Branching on symmetry in a 2-RDM bound: 7 electrons in 6 orbitals of the isocyanato radical with its N–C–O angle at 115°

The isocyanato radical (CNO, SMILES [N]=C=O), with its N–C–O angle set to 115°. It lies in the xy plane. Bond lengths in Å: N–C 1.20. We keep 7 electrons in 6 localized ROHF/cc-pVDZ orbitals of the doublet, and freeze the other 14. Filled in the mean field: 1 = σ(N–C), 2 = sp(N), 3 = π(N–C). Half filled: 4 = pz(N) − pz(O). Empty: 5 = π*(N–C), 6 = σ*(N–C).

H = Σ h_pq E_pq + ½ Σ (pq|rs)(E_pq E_rs − δ_qr E_ps), where E_pq = a_p†a_q + b_p†b_q, and a and b annihilate up and down electrons. Our bounds are for this finite model, defined by these rounded integrals, with h_pq = h_qp, (pq|rs) = (qp|rs) = (rs|pq) and all others zero. Repulsion integrals under 15 were replaced by their mean field. All energies are in millihartree.
h11 = −4735, h22 = −3899, h33 = −3509, h44 = −3524, h55 = −3199, h66 = −2932, h12 = −119, h13 = −136, h15 = 164, h16 = −385, h23 = −24, h26 = −71, h35 = −482, h36 = −78, h56 = 286
(11|11) = 868, (11|22) = 514, (11|33) = 586, (11|44) = 570, (11|55) = 566, (11|66) = 744, (22|22) = 777, (22|33) = 465, (22|44) = 546, (22|55) = 491, (22|66) = 510, (33|33) = 527, (33|44) = 458, (33|55) = 522, (33|66) = 548, (44|44) = 553, (44|55) = 464, (44|66) = 531, (55|55) = 544, (55|66) = 557, (66|66) = 703
(12|12) = 17, (13|13) = 81, (14|14) = 65, (15|15) = 33, (16|16) = 145, (23|23) = 36, (24|24) = 65, (25|25) = 55, (26|26) = 34, (34|34) = 18, (35|35) = 166, (36|36) = 30, (45|45) = 15, (46|46) = 27, (56|56) = 51
(11|12) = −37, (11|13) = 36, (11|15) = −44, (11|16) = 49, (11|26) = 52, (11|35) = 46, (11|36) = 36, (11|56) = −29, (22|12) = 22, (22|13) = 32, (22|15) = −21, (22|16) = 110, (22|26) = −50, (22|35) = 168, (22|56) = −62, (33|16) = 22, (33|26) = 26, (33|36) = 25, (33|56) = −17, (44|13) = 37, (44|15) = −23, (44|16) = 85, (44|35) = 96, (44|36) = 15, (44|56) = −30, (55|16) = 23, (55|26) = 24, (55|56) = −21, (66|12) = −29, (66|13) = 21, (66|15) = −36, (66|16) = 27, (66|26) = 41, (66|35) = 22, (66|36) = 15, (66|56) = −18
(12|16) = 25, (12|35) = 27, (13|16) = 33, (13|23) = 20, (13|25) = 34, (13|35) = 54, (13|56) = 34, (14|24) = 37, (14|46) = 27, (15|23) = 20, (15|25) = 18, (15|35) = −15, (15|36) = 20, (16|26) = −24, (16|35) = 104, (16|56) = −37, (23|25) = 43, (24|46) = 19, (25|26) = −15, (25|56) = 21, (26|35) = −26, (35|56) = −29

We want a narrow window on the energy E of the lowest doublet. Does symmetry help more than further positivity conditions? The variational 2-RDM (two-electron reduced density matrix) lower bound, or bootstrap, is a semidefinite program. Its unknowns are the one- and two-body moments (expectation values), and it minimizes ⟨H⟩ under conditions that the true state meets. The moments that it finds, the minimizer, need not be those of any state. They can be taken real, and averaged over spin rotations and the changes of orbitals' signs that leave H unchanged. For an open shell, averaging over rotations makes the program smaller but the bound weaker. We start with the sum rules ⟨N⟩ = 7, ⟨E_pq N⟩ = 7⟨E_pq⟩ and ⟨S²⟩ = ¾, and with ⟨O†O⟩ ≥ 0 for every O that removes two electrons (the P condition), adds two (Q) or moves one (G). Our plan from the start is to branch on a symmetry. In the first step we compare that with some cheap conditions, and then we set a target for the gap. At each later step we try further conditions, going on to larger ones, up to a limit, if none gains much. We shortlist them by their results, and from that list keep the cheapest that meets the target, or else the cheapest that gains at least two thirds as much as the best.

For orbital 1, say, α1 = a1†a1, β1 = b1†b1, α1′ = 1 − α1, n1 = E11, m1 = 2 − n1, q1 = n1 − 1, S1 is its spin, and z1, s1 and d1 project on zero, single and double occupation. A configuration lists the number of electrons in each orbital. The upper bound comes from a trial state, here the lowest doublet eigenvector, at −16705.917. Its main configurations, with their weights rounded down, are 222100 94.9%, 220120 3.7%, 121111 0.49%, 022102 0.17%, 202120 0.15%, 211111 0.07%. Numbers are computed in floating point unless they are called proved. Proved bounds are rounded outwards. Unproved energies and gains can be off by 1 in their last digit, as we round them so that they add up. Working uses the printed numbers, an expectation value given without working uses the unrounded moments, and a 0 may be a small number rounded.

Step 1. P, Q and G give −16713.177, which leaves a gap of 7.260. We show a few of the moments, rounded, in units of 10⁻⁴. We mostly pick ones that differ a lot from the trial state's, or that a test below depends on.
moment | meaning | trial state | minimizer
q4 | excess electrons in orbital 4 | 0 | 119
s4 | orbital 4 singly occupied | 10000 | 9867
m2n5 | holes in sp(N) times electrons in π*(N–C) | 78 | 186
m3q4 | holes in π(N–C) times excess electrons in orbital 4 | 0 | 144
S4·S5 | spin correlation of orbital 4 and π*(N–C) | −1 | 54
E61² | a pair from σ(N–C) to σ*(N–C) | −857 | −1048
E61E53 | electrons from σ(N–C) to σ*(N–C) and from π(N–C) to π*(N–C) | −1298 | −1465
Against the trial state, the minimizer changes the terms of H that move no electrons by +8.93. Among the others, it saves most on moving two electrons from σ(N–C) and π(N–C) to π*(N–C) and σ*(N–C) (−3.41), then a pair from σ(N–C) to σ*(N–C) (−2.77), then an electron from σ(N–C) to σ*(N–C) (−2.76).

To find the numbered tests, we scan thousands of simple inequalities at the minimizer, and pick a few that it breaks, favouring short ones with a large estimated gain.

(1) An odd number of electrons in sp(N), π(N–C), orbital 4 and π*(N–C) leaves a net spin. With Y = m2 + m3 − q4 − n5 and T = S2 − S3 + S4 − S5, Y + 2Tz is odd, so its square is at least 1, and averaging over rotations gives 3Y² + 4T² ≥ 3.
⟨Y²⟩ = ⟨1 + m2 + m3 + n5 + 2 z2 + 2 z3 − s4 + 2 d5 + 2 m2m3 − 2 m2q4 − 2 m2n5 − 2 m3q4 − 2 m3n5 + 2 q4n5⟩ = 10000 + 138 + 875 + 890 + 2(46) + 2(398) − 9867 + 2(413) + 2(87) − 2(105) − 2(186) − 2(144) − 2(1619) + 2(107) = 30
⟨T²⟩ = ⟨¾ s2 + ¾ s3 + ¾ s4 + ¾ s5 − 2 S2·S3 + 2 S2·S4 − 2 S2·S5 − 2 S3·S4 + 2 S3·S5 − 2 S4·S5⟩ = ¾(46) + ¾(78) + ¾(9867) + ¾(65) − 2(1) + 2(−13) − 2(0) − 2(39) + 2(−37) − 2(54) = 7254
⟨3Y² + 4T² − 3⟩ = 3(30) + 4(7254) − 30000 = −894, which is impossible. The trial state gives 297. Mixing in 894/1191 ≈ 75% of the trial state would repair it, so alone it can close at most that much of the gap.

Erdahl's T1 condition is ⟨O†O + OO†⟩ ≥ 0 for any sum O of products of three annihilators. The three-body terms cancel. T2 is like T1, but for products of a creator followed by two annihilators. Braces limit O to some orbitals. Three sets in braces give the orbitals for each of O's three factors. Doublet or quartet limits O to that spin.
A condition's cost is its number of Lagrange multipliers: one for an equation or inequality, and r(r + 1)/2 for each spin block with r rows, which makes 2034 for P, Q and G. Its least eigenvalue is that of its matrix at the current minimizer, in the moments' units, with a row for each distinct product of operators. Its gain is the rise in the bound when we add it and solve again.
To search for good orbitals for a type of condition, we estimate the gains of many choices, solve with up to three of the most promising, and list the best. Other candidates may just take the orbitals of a numbered test. In all we solve with 10 conditions, and list 4.
condition | cost | least eigenvalue | gain
(1) alone | 1 | – | 0.365
T1 on {6}{1,2}{1,2,5} | 42 | −15 | 0.614
T2 on {4,6}†{6}{1,2} | 46 | −16 | 0.311
quartet T1 on {1,2,3,5,6} | 55 | −14 | 1.004

Now consider symmetry. Every term of H changes the number of electrons in {4} by an even amount, so an eigenstate can be taken to have a definite parity there, which is that of the number of singly occupied orbitals.
{4} is odd in the trial state, which requires −1 + s4 = 0. The minimizer has ⟨−1 + s4⟩ = −10000 + 9867 = −133, which shows that it mixes in the other parity.

We can ask that a few orbitals have a positive reduced density matrix, with only the electron numbers and spins that the other orbitals can complete. Its higher moments are new unknowns, shared with any other condition on those orbitals.
We can add the density matrix of such a set with both parities, or branch: solve once with only its even states and once with only its odd ones, and take the lower of the two bounds.
orbitals | both parities | even | odd | gain
{4} | −16713.177 | −16610.181 | −16711.395 | 1.782
As planned, we branch on {4}, which gains more than the best of the conditions above, though we put a low cap on their cost. Adding all of T1 instead would gain 4.798 at a cost of 2695. The even branch is already above the trial state, so only the odd one needs more work, and its gap is 5.478. We set a target of 0.5. From now on, a density matrix keeps only the states that can occur in that branch.

Step 2.
moment | meaning | trial state | minimizer
d6 | σ*(N–C) doubly occupied | 25 | 46
m1n5 | holes in σ(N–C) times electrons in π*(N–C) | 73 | 143
n5n6 | electrons in π*(N–C) times electrons in σ*(N–C) | 71 | 155
E61 | an electron from σ(N–C) to σ*(N–C) | −4 | −21
E41E64 | electrons from σ(N–C) to orbital 4 and from orbital 4 to σ*(N–C) | −246 | −747

(2) This tests the amplitude for moving an electron from σ(N–C) to σ*(N–C) with the T2 operators u = b6†a1a6, v = b5†a1a5 and w = b4†a4a6, writing (u,v) for ⟨u†v + vu†⟩.
(u,u) = ⟨α1α6β6′ + α1′α6′β6⟩ = ⟨½ n6 − d6 + ⅔ S1·S6⟩ = ½(140) − 46 + ⅔(−27) = 6
(v,v) = ⟨α1α5β5′ + α1′α5′β5⟩ = ⟨½ n5 − d5 + ⅔ S1·S5⟩ = ½(918) − 417 + ⅔(16) ≈ 53
(w,w) = ⟨α4β4′α6 + α4′β4α6′⟩ = ⟨½ s4 + ⅔ S4·S6⟩ = ½(10000) + ⅔(−13) ≈ 4991
(u,v) = ⟨−a5†b6†b5a6⟩ = ⟨⅔ S5·S6⟩ = ⅔(−31) ≈ −20.7
(u,w) = ⟨−a4†b6†b4a1⟩ = ⟨−⅙ E61 − ⅙ E61q4 − ⅓ E41E64⟩ = −⅙(−21) − ⅙(0) − ⅓(−747) = 252.5
(v,w) = 0
For O = 20u + 7v − w, (O,O) = 400(6) + 49(53) + 4991 + 280(−20.7) − 40(252.5) − 14(0) = −5908, which is impossible. The trial state gives 5747. So alone it can close at most 5908/11655 ≈ 51% of the gap.

(3) The spin of σ*(N–C) can't pair fully with σ(N–C) and π*(N–C) at once. They have spin j ≤ 1, and its product with a spin ½ is at least −(j + 1)/2. So S6·(S1 + S5) ≥ −s6.
⟨s6 + S1·S6 + S5·S6⟩ = 48 + (−27) + (−31) = −10, which is impossible. The trial state gives 19.2. So alone it can close at most 10/29.2 ≈ 34% of the gap.

A density matrix has a row for each allowed state. Higher moments are chosen to make the least eigenvalue as large as possible, even where kept conditions share them.
We solve with 20 conditions, and list 11.
condition | cost | least eigenvalue | gain
(3) alone | 1 | – | 0.068
(2) alone | 1 | – | 0.343
(2) with any coefficients | 6 | −13 | 0.369
density matrix of {1,5} | 15 | −5.0 | 0.078
T1 on {1,2,6} | 37 | −5.4 | 0.163
quartet T1 on {1,2,3,5,6} | 55 | −4.7 | 0.174
density matrix of {1,5,6} | 98 | −1.5 | 0.613
T1 on {1,3,6}{1,5,6}{1,5,6} | 163 | −16 | 0.714
T1 on {1,2,3,6} | 220 | −11 | 0.647
quartet T2 on {1,2,5,6}†{1,5,6}{3,5,6} | 300 | −19 | 1.364
T1 on {1,2}{1,5,6}{1,2,3,6} | 423 | −20 | 1.346
We keep quartet T2 on {1,2,5,6}†{1,5,6}{3,5,6}, and the gap falls to 4.114.

Step 3.
moment | meaning | trial state | minimizer
m1n6 | holes in σ(N–C) times electrons in σ*(N–C) | 136 | 179
m2n6 | holes in sp(N) times electrons in σ*(N–C) | 27 | 73
S3·S4 | spin correlation of π(N–C) and orbital 4 | 0 | 35
S4·S5 | spin correlation of orbital 4 and π*(N–C) | −1 | −63
E62 | an electron from sp(N) to σ*(N–C) | 40 | 35

(4) This tests the amplitude for moving an electron from σ(N–C) to sp(N) with the T1 operators u = a1b1a6, v = a1a2b6 and w = a2b2a6.
(u,u) = ⟨α1β1α6 + α1′β1′α6′⟩ = ⟨½ n6 + z1 − ½ m1n6⟩ = ½(138) + 27 − ½(179) = 6.5
(v,v) = ⟨α1α2β6 + α1′α2′β6′⟩ = ⟨½ n6 + ¼ m1m2 − ¼ m1n6 − ¼ m2n6 + ⅓ S1·S2 − ⅓ S1·S6 − ⅓ S2·S6⟩ = ½(138) + ¼(45) − ¼(179) − ¼(73) + ⅓(−12) − ⅓(−29) − ⅓(2) = 22.25
(w,w) = ⟨α2β2α6 + α2′β2′α6′⟩ = ⟨½ n6 + z2 − ½ m2n6⟩ = ½(138) + 27 − ½(73) = 59.5
(u,v) = ⟨−a2†b6†b1a6⟩ = ⟨−⅙ E21n6 − ⅓ E61E26⟩ = −⅙(35) − ⅓(−55) = 12.5
(u,w) = ⟨a2†b2†b1a1⟩ = ⟨½ E21²⟩ = ½(22) = 11
(v,w) = ⟨a6†b2†b6a1⟩ = ⟨⅙ E21n6 + ⅓ E61E26⟩ = ⅙(35) + ⅓(−55) = −12.5
For O = 4u − 2v − w, (O,O) = 16(6.5) + 4(22.25) + 59.5 − 16(12.5) − 8(11) + 4(−12.5) = −85.5, which is impossible. The trial state gives 120.

T2′ extends T2 by letting each of its two squares add its own single annihilators, on any of the same orbitals, to O.
We solve with 14 conditions, and list 7.
condition | cost | least eigenvalue | gain
(4) with any coefficients | 6 | −4.4 | 0.095
T1 on {1,2,6} | 37 | −6.4 | 0.193
T2′ on {1,2} | 81 | −0.99 | 0.002
density matrices of {1,2,4}, {1,2,6} and {1,4,6} | 148 | −3.7 | 0.620
T1 on {1,2}{1,5,6}{1,2,3,6} | 423 | −12 | 0.666
T1 on {1,6}{1,2,5}{1,2,4,6} | 423 | −37 | 0.571
density matrix of {1,2,3,6} | 626 | −0.66 | 1.782
We keep the density matrix of {1,2,3,6}, and the gap falls to 2.332.

Step 4.
moment | meaning | trial state | minimizer
d5 | π*(N–C) doubly occupied | 399 | 408
S3·S4 | spin correlation of π(N–C) and orbital 4 | 0 | 54
S4·S5 | spin correlation of orbital 4 and π*(N–C) | −1 | −100
E61 | an electron from σ(N–C) to σ*(N–C) | −4 | −7
E61E53 | electrons from σ(N–C) to σ*(N–C) and from π(N–C) to π*(N–C) | −1298 | −1383
Against the trial state, the minimizer changes the terms of H that move no electrons by +2.93. Among the others, it saves most on moving two electrons from σ(N–C) and π(N–C) to π*(N–C) and σ*(N–C) (−1.47), then an electron from σ(N–C) to σ*(N–C) (−1.02), then an electron from sp(N) to σ*(N–C) (−0.85).

(5) This tests the spins and occupations of π(N–C), orbital 4 and π*(N–C) with the T2 operators u = b5†a4a5 and v = b3†a3a4.
(u,u) = ⟨α4α5β5′ + α4′α5′β5⟩ = ⟨½ n5 − d5 + ⅔ S4·S5⟩ = ½(887) − 408 + ⅔(−100) ≈ −31, which is already impossible
(v,v) = ⟨α3β3′α4 + α3′β3α4′⟩ = ⟨½ m3 − z3 + ⅔ S3·S4⟩ = ½(836) − 387 + ⅔(54) = 67
(u,v) = ⟨a3†b5†b3a5⟩ = ⟨−⅔ S3·S5⟩ = −⅔(−35) ≈ 23.3
For O = 2u − v, (O,O) = 4(−31) + 67 − 4(23.3) ≈ −150, which is impossible. The trial state gives 74.

We solve with 14 conditions, and list 8.
condition | cost | least eigenvalue | gain
T2′ on {4,5} | 81 | −32 | 0.007
T1 on {4}{1,6}{1,2,5,6} | 93 | −34 | 0.101
(5) for every choice of orbitals | 120 | – | 0.019
density matrices of {1,3,5}, {1,4,6} and {2,4,6} | 148 | −4.7 | 0.317
T1 on {1,2,4,6} | 220 | −32 | 0.086
T2 on {3,4,5} | 423 | −46 | 0.033
T1 on {1,2}{1,5,6}{1,2,3,6} | 423 | −2.2 | 0.021
density matrix of {1,3,5,6} | 626 | −0.50 | 0.877
The last addition has cut the gain of T1 on {1,2}{1,5,6}{1,2,3,6} from 0.666 to 0.021. We keep the density matrix of {1,3,5,6}, and the gap falls to 1.455.

Step 5.
moment | meaning | trial state | minimizer
z2 | sp(N) empty | 19 | 23
S2·S4 | spin correlation of sp(N) and orbital 4 | −2 | 9
S3·S4 | spin correlation of π(N–C) and orbital 4 | 0 | 55
S4·S5 | spin correlation of orbital 4 and π*(N–C) | −1 | −108
E61E53 | electrons from σ(N–C) to σ*(N–C) and from π(N–C) to π*(N–C) | −1298 | −1345

(6) The spin of orbital 4 can couple to sp(N) only while that holds one electron, and S2·S4 is −¾ in a singlet and ¼ in a triplet. So S2·S4 ≤ ¼ s2.
⟨¼ s2 − S2·S4⟩ = ¼(17) − 9 = −4.75, which is impossible. The trial state gives 5.5.

We solve with 11 conditions, and list 6.
condition | cost | least eigenvalue | gain
(6) for every choice of orbitals | 30 | – | 0.022
T1 on {1,4,6} | 37 | −22 | 0.074
T2′ on {4,5} | 81 | −34 | 0.009
density matrices of {1,3,5}, {1,4,6} and {2,4,6} | 148 | −5.1 | 0.212
T1 on {4}{1,6}{1,2,3,5,6} | 164 | −34 | 0.120
density matrix of {1,2,4,6} | 190 | −1.7 | 0.653
We keep the density matrix of {1,2,4,6}, and the gap falls to 0.802.

Step 6.
moment | meaning | trial state | minimizer
S1·S4 | spin correlation of σ(N–C) and orbital 4 | −1 | 5
S3·S4 | spin correlation of π(N–C) and orbital 4 | 0 | 124
S4·S5 | spin correlation of orbital 4 and π*(N–C) | −1 | −126
E61 | an electron from σ(N–C) to σ*(N–C) | −4 | −7
E61E53 | electrons from σ(N–C) to σ*(N–C) and from π(N–C) to π*(N–C) | −1298 | −1335

We solve with 30 conditions, and list 12. From a long list like this one we also drop some at random, but never the best of all.
condition | cost | least eigenvalue | gain
T2 on {3}†{3}{4} | 4 | −130 | 0.022
T1 on {3,4,5} | 37 | −106 | 0.021
T2′ on {3,4} | 81 | −134 | 0.022
density matrices of {1,3,4}, {2,3,4}, {3,4,5} and {3,4,6} | 100 | −27 | 0.031
T2′ on {3,5}†{4}{3,5} | 115 | −138 | 0.026
density matrices of {1,3,5}, {1,4,6} and {2,4,6} | 148 | 0.11 | 0.000
density matrix of {3,4,5,6} | 190 | −7.3 | 0.046
T2′ on {1,3,4} | 606 | −136 | 0.026
T1 on {1,2,3,5,6} | 875 | −5.7 | 0.151
all of T1 | 2695 | −111 | 0.197
T2′ on {1,3,5,6}†{2,3,5,6}{1,2,3,5,6} | 6491 | −10 | 0.241
T2′ on {1,2,3,5,6} | 10455 | −13 | 0.339
We keep T2′ on {1,2,3,5,6}, and the gap falls to 0.463.

That meets the target. Without branching, the same additions and the density matrix of {4} with both parities would leave 0.552. For comparison, the odd branch would leave 2.192 with all of T1 at a cost of 2695, or 0.095 with all of T2′ at a cost of 30201.

For the member of the multiplet with Sz = S, which S₊ annihilates, instead of the average over rotations, P, Q and G alone would cost 5772 and leave an energy gap of 3.253.

For the conditions that we kept, the Lagrange multipliers write H as a constant plus terms with nonnegative expectation values (a sum-of-squares certificate, too long to print). Rounding them and the trial state, checking in exact arithmetic and rounding the result outwards proves that the even branch is at least −16610.182, and that −16706.381 ≤ E ≤ −16705.917.
Evaluating the certificate in the trial state shows where the remaining gap is, rounded so as to add up: 0.025 in Q, 0.159 in G, 0.027 in the density matrix of {1,2,3,6}, 0.026 in the density matrix of {1,3,5,6}, 0.090 in the density matrix of {1,2,4,6} and 0.136 in T2′ on {1,2,3,5,6}. The other conditions have under 0.001 each.